Confining the equilibrium size of ³Ag in two electrons on four charges 2/3 (60° rhombus)

Two electrons move in the continuum around fixed point charges: X(1), X(2), X(3) and X(4) go round a rhombus of side R, whose angle at X(1) is 60°. In atomic units Ĥ = h₁ + h₂ + 1/r₁₂ + C/R, with h = −∇²/2 − (2/3)/r_X(1) − (2/3)/r_X(2) − (2/3)/r_X(3) − (2/3)/r_X(4). Here C/R is the centres' exact repulsion, so C is 5·(4/9)/1 + (4/9)/1.732 ≈ 2.479. The point group is D2h, with X(1) at (0.87, 0, 0)R, X(2) at (0, 0.50, 0)R, X(3) at (−0.87, 0, 0)R and X(4) at (0, −0.50, 0)R. E(R) is the lowest level in ³Ag (totally symmetric). Where is its minimum, with the shape held fixed?

Bounds are rounded outwards (lower ones down, upper ones up), C is rounded down in the bound for small R, and each chord's constant term comes from its rounded slope. Gaps and percentages come from the printed numbers, and the gaps are rounded up.

At each size, h is replaced by certified lower bounds on its levels, and 1/r₁₂ by the smaller (Q r₁₂ Q)⁻¹ on a set Q of orbital pairs. That is Bazley's lower bound on E, and it also gives a ρ below the next level. A normalized ψ of K correlated Gaussians gives the upper bound λ, with residual r = (Ĥ − λ)ψ. For a shift c that makes Ĥ + c positive, (Ĥ − E)(Ĥ − ρ)/(Ĥ + c) ≥ 0. This weighted form of Temple's inequality puts E within the gap μ(ρ + c)/(ρ − λ) of λ, for a certified μ ≥ ⟨r|(Ĥ + c)⁻¹|r⟩, rounded up far enough to cover the rounding of λ. An uncertified scan with a small basis locates the well and guides the choice of sizes. At R = 5.4, where ρ = −0.358 and c = 1.691:

K | λ | weighted gap
8 | −0.4966 | 0.00483·1.333/0.1386 ≤ 0.0465
16 | −0.4987 | 0.00142·1.333/0.1407 ≤ 0.0135
32 | −0.49937 | 0.000302·1.333/0.14137 ≤ 0.00285
64 | −0.499487 | 3.87×10⁻⁵·1.333/0.141487 ≤ 0.000365
128 | −0.4995014 | 5.00×10⁻⁶·1.333/0.1415014 ≤ 0.0000472
256 | −0.49950315 | 7.79×10⁻⁷·1.333/0.14150315 ≤ 0.00000734

The well's lowest upper bound is U = −0.49950315, at R = 5.4. Other sizes, each with its own c, can do with fewer Gaussians where they lie well above that:

R | Bazley | ρ | K | λ | weighted gap | best lower bound L | seconds
1.7 | −0.2587 | −0.152 | 8 | −0.2545 | 0.00514·2.53/0.1025 ≤ 0.1269 | −0.2587 | 13
3.4 | −0.4650 | −0.375 | 64 | −0.45911 | 8.96×10⁻⁵·1.426/0.08411 ≤ 0.00152 | −0.46063 | 24
4.6 | −0.4998 | −0.369 | 128 | −0.4953941 | 7.15×10⁻⁶·1.323/0.1263941 ≤ 0.0000749 | −0.4954690 | 43
5.1 | −0.5028 | −0.361 | 128 | −0.4990285 | 5.13×10⁻⁶·1.323/0.1380285 ≤ 0.0000492 | −0.4990777 | 39
5.29 | −0.5046 | −0.360 | 256 | −0.49944700 | 7.63×10⁻⁷·1.322/0.13944700 ≤ 0.00000724 | −0.49945424 | 130
5.345 | −0.5060 | −0.360 | 256 | −0.49949057 | 9.94×10⁻⁷·1.327/0.13949057 ≤ 0.00000946 | −0.49950003 | 98
5.4 | −0.5034 | −0.358 | 256 | −0.49950315 | 7.79×10⁻⁷·1.333/0.14150315 ≤ 0.00000734 | −0.49951049 | 130
5.45 | −0.5046 | −0.358 | 256 | −0.49948893 | 6.43×10⁻⁷·1.338/0.14148893 ≤ 0.00000609 | −0.49949502 | 120
5.53 | −0.5028 | −0.371 | 256 | −0.49941850 | 6.84×10⁻⁷·1.311/0.12841850 ≤ 0.00000699 | −0.49942549 | 120
5.75 | −0.5019 | −0.370 | 128 | −0.4989563 | 4.51×10⁻⁶·1.329/0.1289563 ≤ 0.0000465 | −0.4990028 | 37
6.4 | −0.4989 | −0.346 | 64 | −0.495959 | 3.15×10⁻⁵·1.377/0.149959 ≤ 0.000290 | −0.496249 | 20
8 | −0.4874 | −0.337 | 32 | −0.48493 | 0.000168·1.444/0.14793 ≤ 0.00164 | −0.48657 | 14
11.5 | −0.4693 | −0.343 | 8 | −0.4662 | 0.00311·1.512/0.1232 ≤ 0.0382 | −0.4693 | 12
18 | −0.4601 | −0.377 | 8 | −0.4565 | 0.00284·1.576/0.0795 ≤ 0.0563 | −0.4601 | 24

Scaling lengths by R turns R²Ĥ into a kinetic energy plus R times a fixed potential, so R²E is concave and lies above its chords. Between sizes a and b, R²(E − U) is therefore at least its own chord less |U|(R − a)(b − R). Give each size with L > U the reach w = R√((L − U)/|U|), rounded down. By Cauchy–Schwarz, E stays above U between two sizes whose reaches add up to more than the step between them:

R | L − U | w | w + next w, against the step
1.7 | 0.24080315 | 1.18 | 2.128 > 1.7
3.4 | 0.03887315 | 0.948 | 1.361 > 1.2
4.6 | 0.00403415 | 0.413 | 0.561 > 0.5
5.1 | 0.00042545 | 0.148 | 0.2003 > 0.19
5.29 | 0.00004891 | 0.0523 | 0.0656 > 0.055
5.345 | 0.00000312 | 0.0133 | —
5.4 | −0.00000734 | no reach | —
5.45 | 0.00000813 | 0.0219 | 0.0908 > 0.08
5.53 | 0.00007766 | 0.0689 | 0.2499 > 0.22
5.75 | 0.00050035 | 0.181 | 0.697 > 0.65
6.4 | 0.00325415 | 0.516 | 1.796 > 1.6
8 | 0.01293315 | 1.28 | 4.1 > 3.5
11.5 | 0.03020315 | 2.82 | 7.87 > 6.5
18 | 0.03940315 | 5.05 | —

For small R, uniting the centres and dropping the electrons' repulsion (1s 2s, charge 8/3) gives E ≥ −40/9 + 2.4788/R, which is at least −0.32 up to R = 0.6. Its reach there is 0.359, and 1.539 > 1.1 joins it to R = 1.7. Over R ≤ 18, then, E is lowest between R = 5.345 and 5.45 (±0.97%), which proves a local minimum. The chords there, rounded down to R²E ≥ 14.44671117 − 5.37267353R and 14.65096800 − 5.41049887R, keep E above −0.4995189 and −0.4995148, so that minimum is in [−0.4995189, −0.49950315]. Reaching R = 18 from there costs at least 0.03940315. The minimum is between 0.05505870 and 0.0550745 below separated centres with one 1s electron on a charge 2/3 and one 1s electron on another charge 2/3 (−2/9 − 2/9 = −4/9), a depth known to ±0.014%. Other ways of breaking up, or of changing shape, may lie lower. Bazley's bounds alone first exceed U at R = 3.4 and 6.4, going outwards.